Three-index conditions on a few orbitals: thionitrous acid (HSNO), (8e, 8o)

The model geometry is planar Cs, with these bond lengths in Å: N–S 1.87; N–O 1.16; S–H 1.35. Angles: O–N–S 116°, H–S–N 90°. Dihedral: H–S–N–O 180°. H is the Coulomb Hamiltonian of 8 electrons in the 8 natural orbitals of a ¹A′ CASSCF/cc-pVDZ solution, with 12 inner orbitals (10 a′, 2 a″) kept full. This finite model is defined by its integrals in double precision, and its lower bounds say nothing about the continuum.

Orbitals (Cs labels; main atomic weights):
1 (a′): σ(N–O, S–H); S 3p 37%, H 1s 27%, O 2p 18%
2 (a′): σ(N–O, S–H); O 2p 37%, N 2p 26%, S 3p 18%
3 (a′): σ(N–S); N 2p 51%, S 3p 46%
4 (a″): π(N–O); O 2p 58%, N 2p 40%
5 (a″): π*(N–O); N 2p 55%, O 2p 40%
6 (a′): σ*(N–S); S 3p 45%, N 2p 36%
7 (a′): σ*(N–O, S–H); H 1s 23%, N 2p 21%, O 2p 18%
8 (a′): σ*(N–O, S–H); H 1s 28%, S 3p 23%, N 2p 17%

The determinant Φ with occupations |22220000⟩ lies at −527.3246 hartree. E is H's lowest singlet eigenvalue, in millihartree (mEh) from there, and −E will be called the correlation energy. On which orbitals must T1 and T2′ be imposed to mend the DQG lower bound?

Energy bounds are rounded outwards (lower ones down, upper ones up). The gaps and percentages that follow come from the printed numbers.

⟨H⟩ is linear in the one- and two-electron density matrices (the moments), so its minimum under conditions that every state obeys is a lower bound, here certified in interval arithmetic. The minimizing moments are called the optimum. With annihilators a, occupations n = a†a and their total N, ⟨B†B⟩ ≥ 0 for any linear combination B of monomials aa (D), a†a† (Q) or a†a (G). For aaa (T1) or a†aa (T2), the three-electron terms cancel in ⟨B†B + BB†⟩ ≥ 0. T2′ is ⟨B†B + CC†⟩ ≥ 0, where C is of type a†aa and B adds single annihilators to it. The moments are spin-invariant, and obey the sum rules ⟨X(N − 8)⟩ = ⟨XS_z⟩ = 0 for X = 1 or a†a.

Full CI (924 ¹A′ functions) gives a state Ψ with the leading weights |22220000⟩ 0.915, |22202000⟩ 0.029, |22020200⟩ 0.022, |11220011⟩ 0.0059, |21211010⟩ 0.0046, |21211001⟩ 0.0031 and occupations 1.978, 1.975, 1.947, 1.924, 0.076, 0.053, 0.024, 0.023. Ψ proves E ≤ −138.830 and is numerically exact, so a lower bound's gap to that is its own slack. DQG gives E ≥ −146.83 in 0.6 s, a gap of 8.00 mEh, or 5.8% of the correlation energy.

Restricted to k orbitals, T1 and T2′ are matrices with one row for each operator, or k(2k² − k + 1) spin-adapted rows. The DQG optimum, with (uncertified) occupations 1.976, 1.973, 1.941, 1.915, 0.086, 0.059, 0.026, 0.024, violates them by over 10⁻⁵ on 8 of the 28 pairs, 44 of the 56 triples and 70 of the 70 quadruples of orbitals. An eigenvalue is the least value of a condition's mean square over B with coefficients of norm 1. Each line below adds the conditions on one of the most violated sets to DQG, or on all sets of a size at once, as separate matrices.
orbitals | rows | lowest eigenvalue | E ≥ | DQG gap closed
{3,5} | 14 | −0.0028 | −146.80 | 0.4%
{4,6} | 14 | −0.00088 | −146.83 | 0%
{3,5,6} | 48 | −0.0031 | −146.71 | 1.5%
{3,4,5} | 48 | −0.0031 | −146.72 | 1.4%
{2,3,5} | 48 | −0.0030 | −146.79 | 0.5%
{3,4,5,6} | 116 | −0.0095 | −145.85 | 12%
{2,3,6,7} | 116 | −0.0045 | −146.17 | 8.3%
{1,3,6,8} | 116 | −0.0041 | −146.18 | 8.1%
{1,2,3,5} | 116 | −0.0035 | −146.77 | 0.8%
all pairs | 392 | – | −146.79 | 0.5%
all triples | 2688 | – | −146.37 | 5.8%
all quadruples | 8120 | – | −144.54 | 29%

Now grow the best of those quadruples, 3 [σ(N–S)], 4 [π(N–O)], 5 [π*(N–O)] and 6 [σ*(N–S)], by adding each time the orbital that exposes the lowest eigenvalue. The DQG optimum violates T1 on the set. Take B₁ = a₆↓a₆↑a₄↑ and B₂ = a₆↑a₅↓a₃↑ (braces are anticommutators).
rounded mean of | Ψ | DQG
{B₁†, B₁} = n₄↑n₆↑n₆↓ + (1−n₄↑)(1−n₆↑)(1−n₆↓) = 1 − n₄↑ − n₆↑ − n₆↓ + n₄↑n₆↑ + n₄↑n₆↓ + n₆↑n₆↓ | 0.0581 | 0.0601
{B₂†, B₂} = n₃↑n₅↓n₆↑ + (1−n₃↑)(1−n₅↓)(1−n₆↑) | 0.0015 | −0.0005
{B₁†, B₂} = −[n₆↑ + (1−n₆↑)]a†₄↑a†₆↓a₅↓a₃↑ = −a†₄↑a†₆↓a₅↓a₃↑ | −0.0063 | −0.0142
The last column's −0.0005 for B₂ is already impossible, and the cross term makes it worse. For B = B₁ + 3B₂, ⟨B†B + BB†⟩ = 0.0601 − 9×0.0005 − 6×0.0142 = −0.0296, against 0.0338 in Ψ.
The DQG optimum violates T2′ on the set. Take B₁ = a†₃↓a₆↓a₄↑ and B₂ = a†₃↓a₅↓a₃↑.
rounded mean of | Ψ | DQG
{B₁†, B₁} = (1−n₃↓)n₄↑n₆↓ + n₃↓(1−n₄↑)(1−n₆↓) = n₃↓ − n₃↓n₄↑ − n₃↓n₆↓ + n₄↑n₆↓ | 0.0593 | 0.0591
{B₂†, B₂} = n₃↑(1−n₃↓)n₅↓ + (1−n₃↑)n₃↓(1−n₅↓) | 0.0023 | −0.0004
{B₁†, B₂} = [(1−n₃↓) + n₃↓]a†₄↑a†₆↓a₅↓a₃↑ = a†₄↑a†₆↓a₅↓a₃↑ | 0.0063 | 0.0142
The last column's −0.0004 for B₂ is already impossible, and the cross term makes it worse. For B = B₁ − 3B₂, ⟨B†B + BB†⟩ = 0.0591 − 9×0.0004 − 6×0.0142 = −0.0297, against 0.0422 in Ψ. With 116 rows on {3,4,5,6} (0.6 s), E ≥ −145.85: 12% of the DQG gap is closed.

Adding orbital 1, 2, 7 or 8 would expose an eigenvalue of −0.0024, −0.0022, −0.0032 or −0.0037, so 8 [σ*(N–O, S–H)] is next. The previous optimum violates T1 on the enlarged set. Take B₁ = a₈↑a₆↑a₃↓ and B₂ = a₈↓a₆↑a₃↑.
rounded mean of | Ψ | optimum
{B₁†, B₁} = n₃↓n₆↑n₈↑ + (1−n₃↓)(1−n₆↑)(1−n₈↑) = 1 − n₃↓ − n₆↑ − n₈↑ + n₃↓n₆↑ + n₃↓n₈↑ + n₆↑n₈↑ | 0.0018 | 0.0010
{B₂†, B₂} = n₃↑n₆↑n₈↓ + (1−n₃↑)(1−n₆↑)(1−n₈↓) | 0.0011 | 0.0007
{B₁†, B₂} = [n₆↑ + (1−n₆↑)]a†₃↓a†₈↑a₈↓a₃↑ = a†₃↓a†₈↑a₈↓a₃↑ | 0.0002 | 0.0013
In the last column the cross term's size exceeds the Cauchy–Schwarz limit √(0.0010×0.0007) = 0.0008. For B = B₁ − B₂, ⟨B†B + BB†⟩ = 0.0010 + 0.0007 − 2×0.0013 = −0.0009, against 0.0025 in Ψ.
The previous optimum violates T2′ on the enlarged set. Take B₁ = a†₅↓a₆↑a₄↑, B₂ = a†₆↓a₆↑a₃↑ and B₃ = a†₈↓a₆↑a₃↑.
rounded mean of | Ψ | optimum
{B₁†, B₁} = n₄↑(1−n₅↓)n₆↑ + (1−n₄↑)n₅↓(1−n₆↑) = n₅↓ − n₄↑n₅↓ + n₄↑n₆↑ − n₅↓n₆↑ | 0.0539 | 0.0588
{B₂†, B₂} = n₃↑n₆↑(1−n₆↓) + (1−n₃↑)(1−n₆↑)n₆↓ | 0.0017 | 0.0015
{B₃†, B₃} = n₃↑n₆↑(1−n₈↓) + (1−n₃↑)(1−n₆↑)n₈↓ | 0.0011 | 0.0010
{B₁†, B₂} = −[n₆↑ + (1−n₆↑)]a†₄↑a†₆↓a₅↓a₃↑ = −a†₄↑a†₆↓a₅↓a₃↑ | −0.0063 | −0.0092
{B₁†, B₃} = −[n₆↑ + (1−n₆↑)]a†₄↑a†₈↓a₅↓a₃↑ = −a†₄↑a†₈↓a₅↓a₃↑ | −0.0003 | −0.0028
{B₂†, B₃} = −[n₃↑n₆↑ − (1−n₃↑)(1−n₆↑)]a†₈↓a₆↓ = (1 − n₃↑ − n₆↑)a†₈↓a₆↓ | 0.0000 | −0.0009
For B = B₁ + 4B₂ + 3B₃, the last column gives ⟨B†B + BB†⟩ = 0.0588 + 16×0.0015 + 9×0.0010 − 8×0.0092 − 6×0.0028 − 24×0.0009 = −0.0202, against 0.0388 in Ψ. With 230 rows on {3,4,5,6,8} (0.7 s), E ≥ −145.53: 16% of the DQG gap is closed.

Adding orbital 1, 2 or 7 would expose an eigenvalue of −0.0035, −0.0029 or −0.0028, so 1 [σ(N–O, S–H)] is next. The previous optimum violates T1 on the enlarged set. Take B₁ = a₆↓a₆↑a₁↑, B₂ = a₈↑a₆↓a₃↑ and B₃ = a₈↓a₆↑a₃↑.
rounded mean of | Ψ | optimum
{B₁†, B₁} = n₁↑n₆↑n₆↓ + (1−n₁↑)(1−n₆↑)(1−n₆↓) = 1 − n₁↑ − n₆↑ − n₆↓ + n₁↑n₆↑ + n₁↑n₆↓ + n₆↑n₆↓ | 0.0334 | 0.0324
{B₂†, B₂} = n₃↑n₆↓n₈↑ + (1−n₃↑)(1−n₆↓)(1−n₈↑) | 0.0026 | 0.0023
{B₃†, B₃} = n₃↑n₆↑n₈↓ + (1−n₃↑)(1−n₆↑)(1−n₈↓) | 0.0011 | 0.0007
{B₁†, B₂} = −[n₆↓ + (1−n₆↓)]a†₁↑a†₆↑a₈↑a₃↑ = −a†₁↑a†₆↑a₈↑a₃↑ | 0.0052 | 0.0080
{B₁†, B₃} = [n₆↑ + (1−n₆↑)]a†₁↑a†₆↓a₈↓a₃↑ = a†₁↑a†₆↓a₈↓a₃↑ | −0.0026 | −0.0055
{B₂†, B₃} = [n₃↑ + (1−n₃↑)]a†₆↓a†₈↑a₈↓a₆↑ = a†₆↓a†₈↑a₈↓a₆↑ | −0.0005 | −0.0004
For B = B₁ − 2B₂ + 3B₃, the last column gives ⟨B†B + BB†⟩ = 0.0324 + 4×0.0023 + 9×0.0007 − 4×0.0080 − 6×0.0055 + 12×0.0004 = −0.0123, against 0.0233 in Ψ.
The previous optimum violates T2′ on the enlarged set. Take B₁ = a†₄↓a₅↑a₃↑, B₂ = a†₁↓a₈↑a₃↑ and B₃ = a†₃↓a₆↑a₃↑.
rounded mean of | Ψ | optimum
{B₁†, B₁} = n₃↑(1−n₄↓)n₅↑ + (1−n₃↑)n₄↓(1−n₅↑) = n₄↓ − n₃↑n₄↓ + n₃↑n₅↑ − n₄↓n₅↑ | 0.0540 | 0.0595
{B₂†, B₂} = (1−n₁↓)n₃↑n₈↑ + n₁↓(1−n₃↑)(1−n₈↑) | 0.0297 | 0.0282
{B₃†, B₃} = n₃↑(1−n₃↓)n₆↑ + (1−n₃↑)n₃↓(1−n₆↑) | 0.0014 | 0.0014
{B₁†, B₂} = −[n₃↑ + (1−n₃↑)]a†₁↓a†₅↑a₈↑a₄↓ = −a†₁↓a†₅↑a₈↑a₄↓ | −0.0018 | −0.0020
{B₁†, B₃} = −[n₃↑ + (1−n₃↑)]a†₃↓a†₅↑a₆↑a₄↓ = −a†₃↓a†₅↑a₆↑a₄↓ | −0.0063 | −0.0087
{B₂†, B₃} = −[n₃↑ + (1−n₃↑)]a†₃↓a†₈↑a₆↑a₁↓ = −a†₃↓a†₈↑a₆↑a₁↓ | 0.0026 | 0.0055
For B = B₁ − B₂ + 5B₃, the last column gives ⟨B†B + BB†⟩ = 0.0595 + 0.0282 + 25×0.0014 + 2×0.0020 − 10×0.0087 − 10×0.0055 = −0.0153, against 0.0333 in Ψ. With 402 rows on {1,3,4,5,6,8} (1.2 s), E ≥ −144.67: 27% of the DQG gap is closed.

Adding orbital 2 or 7 would expose an eigenvalue of −0.0063 or −0.0045, so 2 [σ(N–O, S–H)] is next. With 644 rows on {1,2,3,4,5,6,8} (3.2 s), E ≥ −143.74: 39% of the DQG gap is closed.

Orbital 7 [σ*(N–O, S–H)] comes last. With 968 rows on {1,2,3,4,5,6,7,8} (8.0 s), E ≥ −139.257: 95% of the DQG gap is closed, and 0.427 mEh (0.31% of the correlation energy) is left.

Leaving one orbital out loses part of the full gain, from DQG to T1 and T2′ on all orbitals:
orbital | occupation in Ψ | E ≥ | share of the full gain lost
1 [σ(N–O, S–H)] | 1.978 | −143.89 | 61%
2 [σ(N–O, S–H)] | 1.975 | −143.74 | 59%
3 [σ(N–S)] | 1.947 | −144.16 | 65%
4 [π(N–O)] | 1.924 | −142.74 | 46%
5 [π*(N–O)] | 0.076 | −142.78 | 47%
6 [σ*(N–S)] | 0.053 | −144.61 | 71%
7 [σ*(N–O, S–H)] | 0.024 | −143.74 | 59%
8 [σ*(N–O, S–H)] | 0.023 | −143.76 | 59%